Pairing of 61 active spin-½ atoms in shells of a 2:1 prolate trap: quasi-spin bounds

Above three frozen levels, the model keeps six levels at ε = 0, 1, 2, 3, 4, 5 (in model units), with room for 3, 6, 6, 10, 10, 15 time-reversed pairs. Of the 61 spin-½ atoms, one in level 6 stays unpaired (seniority 1), and its fixed energy 5 is left out. With p_j pairs in level j, and S₊ = Σ S_j₊ creating a pair in any state,
H = 2 p₂ + 4 p₃ + 6 p₄ + 8 p₅ + 10 p₆ − G S₊S₋, G = 0.1.
Bound the lowest energy E in this sector.

Bounds are rounded outwards (lower ones down, upper ones up), and the terms that go into them to the safe side. Gaps come from the printed numbers, unless stated otherwise.

Blocking leaves Ω = 3, 6, 6, 10, 10, 14 places for 30 pairs. The levels are quasi-spins 3/2, 3, 3, 5, 5, 7, with S_j₊S_j₋ = p_j(Ω_j − p_j + 1). The Fermi sea p = (3, 6, 6, 10, 5, 0) gives E ≤ 136 − 0.1·(3·1 + 6·1 + 6·1 + 10·1 + 5·6) = 130.5. The total quasi-spin is ≤ 49/2, so its Casimir gives S₊S₋ ≤ 30·20 = 600 and E ≥ 136 − 0.1·600 = 76. The state φ that attains 600 fills each level to 30/49, and has energy (30/49)·316 − 60 ≤ 133.47.

Schur complement. The state φ draws 30 of 49 places without replacement, so its energy variance is (30·19/48)·[2520/49 − (316/49)²] ≤ 116.841. Orthogonal to φ the quasi-spin is ≤ 47/2, so S₊S₋ ≤ 29·19 and H ≥ 136 − 0.1·551 = 80.9. With φ's energy rounded down, the lower root of (133.469 − E)(80.9 − E) = 116.841 gives E ≥ 78.76.

Two-level pieces. Write H as a sum of five pieces, each with one step of the spectrum and a share of G, so that E is at least the sum of their minima. With q pairs above level k, a piece is tridiagonal in q, for two quasi-spins that Perron–Frobenius makes maximal.
k | piece | quasi-spins | q | lowest ≥
1 | 2 q − 0.001 S₊S₋ | 3/2, 23 | 27 to 30 | 53.456
2 | 2 q − 0.003 S₊S₋ | 9/2, 20 | 21 to 30 | 40.695
3 | 2 q − 0.023 S₊S₋ | 15/2, 17 | 15 to 30 | 21.359
4 | 2 q − 0.037 S₊S₋ | 25/2, 12 | 5 to 24 | 0.734
5 | 2 q − 0.036 S₊S₋ | 35/2, 7 | 0 to 14 | −10.247
Piece 1 has diagonal (53.457, 55.464, 57.475, 59.49) and off-diagonal −0.001·(√1596, √2088, √1530). Shifted by −53.456, its pivots are 0.00100, 0.412, 4.01, 6.0 > 0.
Summing all five, E ≥ 105.99.

Barta. No off-diagonal element of H is positive, so E is at least the least local energy Hψ/ψ of any ψ > 0. With the amplitude Π x_j^p_j on each placement of the 30 pairs, Hψ/ψ = Σ 2ε_j p_j − G[30 + (Σ p_j/x_j)(Σ (Ω_j − p_j) x_j)]. For x = 1, 0.824, 0.662, 0.521, 0.361, 0.217, the five lowest of the 15,021 fillings p and the highest are
(3, 6, 6, 10, 5, 0): 136 − 0.1·(30 + 52.39·4.843) ≥ 107.62
(3, 6, 6, 0, 1, 14): 184 − 0.1·(30 + 86.632·8.459) ≥ 107.71
(0, 0, 0, 6, 10, 14): 256 − 0.1·(30 + 103.734·14) ≥ 107.77
(0, 0, 6, 0, 10, 14): 244 − 0.1·(30 + 101.281·13.154) ≥ 107.77
(0, 6, 0, 0, 10, 14): 232 − 0.1·(30 + 99.499·12.182) ≥ 107.79
(0, 0, 6, 10, 10, 4): 204 − 0.1·(30 + 74.3914·10.114) ≥ 125.76
So E ≥ 107.62.

Cauchy–Schwarz. Here the hole ordering S₊S₋ = S₋S₊ + 11 does better. With weights w = 0.034, 0.089, 0.107, 0.213, 0.238, 0.319 of sum 1, S₋S₊ ≤ Σ S_j₋S_j₊/w_j, so H ≥ Σ f_j(p_j) − 1.1 with convex f_j:
f₁ = −(0.1/0.034)(p + 1)(3 − p), increments −2.94, 2.94, 8.82
f₂ = 2 p − (0.1/0.089)(p + 1)(6 − p), increments −2.49, −0.25, 2.00, 4.25, 6.49, 8.74
f₃ = 4 p − (0.1/0.107)(p + 1)(6 − p), increments 0.26, 2.13, 4.00, 5.87, 7.74, 9.61
f₄ = 6 p − (0.1/0.213)(p + 1)(10 − p), increments 2.24, 3.18, 4.12, 5.06, …, 10.69
f₅ = 8 p − (0.1/0.238)(p + 1)(10 − p), increments 4.64, 5.48, 6.32, 7.16, …, 12.20
f₆ = 10 p − (0.1/0.319)(p + 1)(14 − p), increments 6.24, 6.87, 7.49, 8.12, …, 14.39
The 30 smallest increments end at 8.75 (next: 8.82) and give p = (2, 6, 5, 7, 5, 5), so E ≥ −8.824 + 12 + 14.392 + 30.732 + 27.394 + 33.072 − 1.1 ≥ 107.66.

The projected BCS state (S₁₊ + 0.79 S₂₊ + 0.58 S₃₊ + 0.4 S₄₊ + 0.25 S₅₊ + 0.15 S₆₊)³⁰|blocked⟩/30! has a squared norm of about 1.43×10⁻¹², the t³⁰ coefficient of (1 + t)³ (1 + 0.6241 t)⁶ (1 + 0.3364 t)⁶ (1 + 0.16 t)¹⁰ (1 + 0.0625 t)¹⁰ (1 + 0.0225 t)¹⁴. It has ⟨p⟩ ≈ 2.84, 5.52, 5.15, 7.41, 5.21, 3.86 and, from unrounded values, Σ 2ε_j⟨p_j⟩ ≤ 156.4354 and ⟨S₊S₋⟩ ≥ 433.7829, so E ≤ 156.4354 − 0.1·433.7829 ≤ 113.058. Barta's least and greatest local energies Hψ/ψ for a converged ψ > 0 (15,021 components, 0.8 s) give 113.032 ≤ E ≤ 113.033, with ⟨p⟩ ≈ 2.84, 5.51, 5.16, 7.38, 5.14, 3.96. That upper bound is a gain of 17.467 on the sea, of which this projected state misses 0.14%.

The column G = 0.1 gives the gap from each lower bound above to 113.033, as a share of that gain. The other two use their own gains, and retuned, unrounded bounds.
method | G = 0.025 | G = 0.1 | G = 0.4 | time
Casimir | 2813% | 212% | 31% | <1 ms
Schur | 2980% | 196% | 21% | 2 ms
two-level pieces | 518% | 40% | 2.2% | 0.5 s
Barta | 352% | 31% | 1.5% | 0.2 s
Cauchy–Schwarz | 225% | 31% | 21% | 0.3 s